Weighted clusters for the spin-1/2 Heisenberg model on the deltoidal trihexagonal lattice, J = (1, 1)

Spins 1/2 sit on the infinite deltoidal trihexagonal lattice (the dual of the tiling 3.4.6.4). Its 2D cell has six sites (A, B1 to B3, C1, C2), and B1(−1,1) is B1 shifted by (−1,1) cells. Each cell's twelve bonds form two symmetry classes:
class 1, J₁ = 1: A–B1, A–B1(−1,1), A–B2, A–B2(−1,0), A–B3, A–B3(0,1) (making a connected net)
class 2, J₂ = 1: B1–C1, B1–C2, B2–C1(0,1), B2–C2, B3–C1, B3–C2(−1,0) (making a connected net)
H = Σ J Sᵢ·Sⱼ counts each bond once, with ħ = 1. Bound the ground-state energy per site, e.

Bounds are rounded outwards (lower ones down, upper ones up), and a tiny safety margin can shift even round values. Unless stated otherwise, gaps and percentages come from the printed numbers.

Let c₁, c₂ be the means of ⟨S·S⟩ over each class. Then e = c₁ + c₂. Adding angular momenta shows 2c₁ + 2c₂ ≥ −3/2 on a four-arm star (B1, A, C1, C2, A(1,−1)). Multiplying by 0.5 gives e ≥ −0.7500.

Any state bounds e from above. These repeat a unit along the given cell vectors, perhaps with commuting or disjoint gates on top, so that interval arithmetic can evaluate them on the infinite lattice.
optimized unit | repeated by | e ≤
six unentangled spins | (1,0) (0,1) | −0.5 + 10⁻⁶
six spins with 12 commuting gates exp(−iθSᶻSᶻ), one a bond, in local axes | (1,0) (0,1) | −0.6365
one 16-site and one 8-site cluster | (2,−2) (1,1) | −0.6121
one 16-site and one 8-site cluster joined by four 4-site and two 2-site gates | (2,−2) (1,1) | −0.6509

For Anderson's cluster bound, spread one cell's total couplings, 6 for c₁ and 6 for c₂, over the matching terms in a cluster, to make an operator W. Averaged over its symmetry copies, ⟨W⟩ = 6e in the ground state, so e ≥ λ/6 for its lowest eigenvalue λ. The weights can be tuned, and other terms added with weights that cancel over equivalent places, since neither changes that average. These are six of 47 clusters tried with tuned weights, each the best trade-off of bound and simplicity in its size range, except V, picked as a weaker contrast:
I, B1 with its four neighbours: B1, C1, C2, A, A(1,−1)
II, a square with four of its nine neighbours: A, B1, C1, B3, C2, C2(−1,0), A(0,−1), A(1,−1)
III, C1 with its three neighbours and six further sites: C1, B1, B3, B2(0,−1), A, A(0,−1), A(1,−1), C2, C2(−1,0), C2(0,−1)
IV, a class-1 bond with seven of its eight neighbours and four further sites: A, B1, A(1,−1), C1, C2, B2, B3, B2(−1,0), B3(0,1), C1(0,1), C2(−1,0), B2(0,−1), B3(1,0)
V, A with its six neighbours and six further sites: A, B1, B2, B3, B2(−1,0), B3(0,1), B1(−1,1), C1, C2, C1(0,1), C2(−1,0), C1(−1,1), C2(−1,1)
VI, a class-1 bond with its eight neighbours and four further sites: A, B1, A(1,−1), B1(−1,1), C1, C2, B2, B3, B2(−1,0), B3(0,1), C1(0,1), C2(−1,0), B2(0,−1), B3(1,0)

The table has certified lower bounds on e, with the number of free weights in brackets. The gap is from a row's best bound to the best trial state's energy, relative to that energy's magnitude, 0.6509.
cluster | sites | bonds by class | equal weights | tuned weights | added pair terms | added four-site terms | gap | seconds
I | 5 | 2+2 | −0.7501 | none free | none free | none free | 15% | <0.1
II | 8 | 4+4 | −0.7392 | −0.7381 (2) | −0.7290 (6) | −0.7281 (27) | 12% | 0.2
III | 10 | 6+6 | −0.7294 | −0.7274 (1) | −0.7271 (2) | −0.7264 (5) | 12% | 0.1
IV | 13 | 8+10 | −0.7689 | −0.7202 (8) | −0.7096 (25) | not run | 9.0% | 3
V | 13 | 6+12 | −0.7278 | none free | none free | none free | 12% | 0.3
VI | 14 | 9+10 | −0.7538 | −0.7070 (9) | −0.6953 (32) | not run | 6.8% | 4
On VI, tuned weights close 45% of the gap from −0.7538 and added pair terms 11%.

Number the sites of VI from 1 to 14. Each row's terms share its weight evenly.
for | terms | equal weight | mean in a ground state of that W | tuned weight
c₁ | 1–2 | 2/3 | −0.260 | 1.5
c₁ | 1–4 | 2/3 | −0.344 | 0.7
c₁ | 1–7, 1–8 | 4/3 | −0.307 | 1.7
c₁ | 1–9, 1–10 | 4/3 | −0.300 | 1.5
c₁ | 2–3 | 2/3 | −0.365 | 0.6
c₁ | 3–13, 3–14 | 4/3 | −0.415 | 0
c₂ | 2–5, 2–6 | 1.2 | −0.356 | 2.9
c₂ | 5–8, 6–7 | 1.2 | −0.338 | 1.4
c₂ | 5–13, 6–14 | 1.2 | −0.457 | 1
c₂ | 7–11, 8–12 | 1.2 | −0.409 | 0.5
c₂ | 9–12, 10–11 | 1.2 | −0.535 | 0.2
Equal weights let c₂ be −0.535 on 9–12 but −0.338 on the equivalent 5–8. Tuning gives these two terms the weights 0.10 and 0.70, and both means become −0.388 in a mixture of the tuned W's lowest states. For total Sᶻ = 0, 1, 2, 3, 4, W's lowest levels are −4.2425, −4.2425, −4.1191, −3.9321, −3.6658, and no other sector goes below the least of them. With these rounded weights, interval Cholesky factorization proves W ≥ −4.2425, so e ≥ −0.7071. The table's −0.7070 comes from a separate certificate, with the weights tuned to seven decimals.

That optimum still tells apart operators that the lattice makes equivalent. Added terms equalize the sets (a), (b) and (c) in turn, each the best of up to four tried, using ten of the 23 further free weights.
set | added terms | mean just before its turn | weight
(a) | S·S on 2–9, 2–10 | 0.190 | −1.32
(a) | S·S on 4–7, 4–8 | 0.221 | 0.034
(a) | S·S on 7–8 | 0.203 | 0.424
(a) | S·S on 9–10 | 0.241 | 0.576
(a) | S·S on 13–14 | 0.221 | 0.286
(b) | S·S on 2–11, 2–12 | −0.202 | 0.099
(b) | S·S on 4–11, 4–12 | −0.255 | −0.166
(b) | S·S on 5–7, 6–8 | −0.203 | 0.151
(b) | S·S on 5–9, 6–10 | −0.230 | −0.132
(b) | S·S on 5–14, 6–13 | −0.191 | 0.126
(b) | S·S on 11–14, 12–13 | −0.355 | −0.078
(c) | S·S on 1–13, 1–14 | −0.193 | 0.269
(c) | S·S on 3–7, 3–8 | −0.260 | −0.269
The eleven earlier weights are now 1.462, 0.752, 1.581, 1.449, 0.721, 0.035, 3.415, 1.277, 1.125, 0.18, 0.003. With this rounding, W ≥ −4.1878, so e ≥ −0.6980, a gain of 0.0091. With unrounded weights, the three steps bring 57%, 26% and 17% of the gain. The table's −0.6953 comes from a separate certificate, with all 32 free weights tuned to seven decimals.

The best lower bound is the table's entry for VI with added pair terms, whose certificate isn't printed. So −0.6953 ≤ e ≤ −0.6509, which is 0.1509 to 0.1953 below the unentangled state's −0.5. Quantum Monte Carlo on 864 sites at temperature 1/40 gives an uncertified −0.6640 ± 0.0001, 70% of the way from the lower bound to the upper.
uncertified mean | optimum of cluster VI | best trial state | difference × coefficient in e
c₁ | −0.3132 | −0.2888 | 0.0244
c₂ | −0.3820 | −0.3622 | 0.0198
The last column adds up to 0.0442, which differs from cluster VI's gap of 0.0444 owing to rounding.

Retuning cluster IV, without added terms, at other values of J₂ gives these bounds, beside its uncertified means:
J₂ | e ≥ | c₁ | c₂
0.25 | −0.4368 | −0.35 | −0.36
0.5 | −0.5297 | −0.34 | −0.38
0.75 | −0.6244 | −0.34 | −0.38
1.25 | −0.8167 | −0.33 | −0.39
1.5 | −0.9137 | −0.33 | −0.39
2 | −1.1090 | −0.32 | −0.39
Used as a trial state at another J₂, the original ground state has energy e + (c₂)(J₂ − 1), which can't be below that row's bound. Since e ≤ −0.6509, J₂ = 2 gives c₂ ≥ (−1.1090 + 0.6509)/1 ≥ −0.459 and J₂ = 0.25 gives c₂ ≤ (−0.4368 + 0.6509)/(−0.75) ≤ −0.285.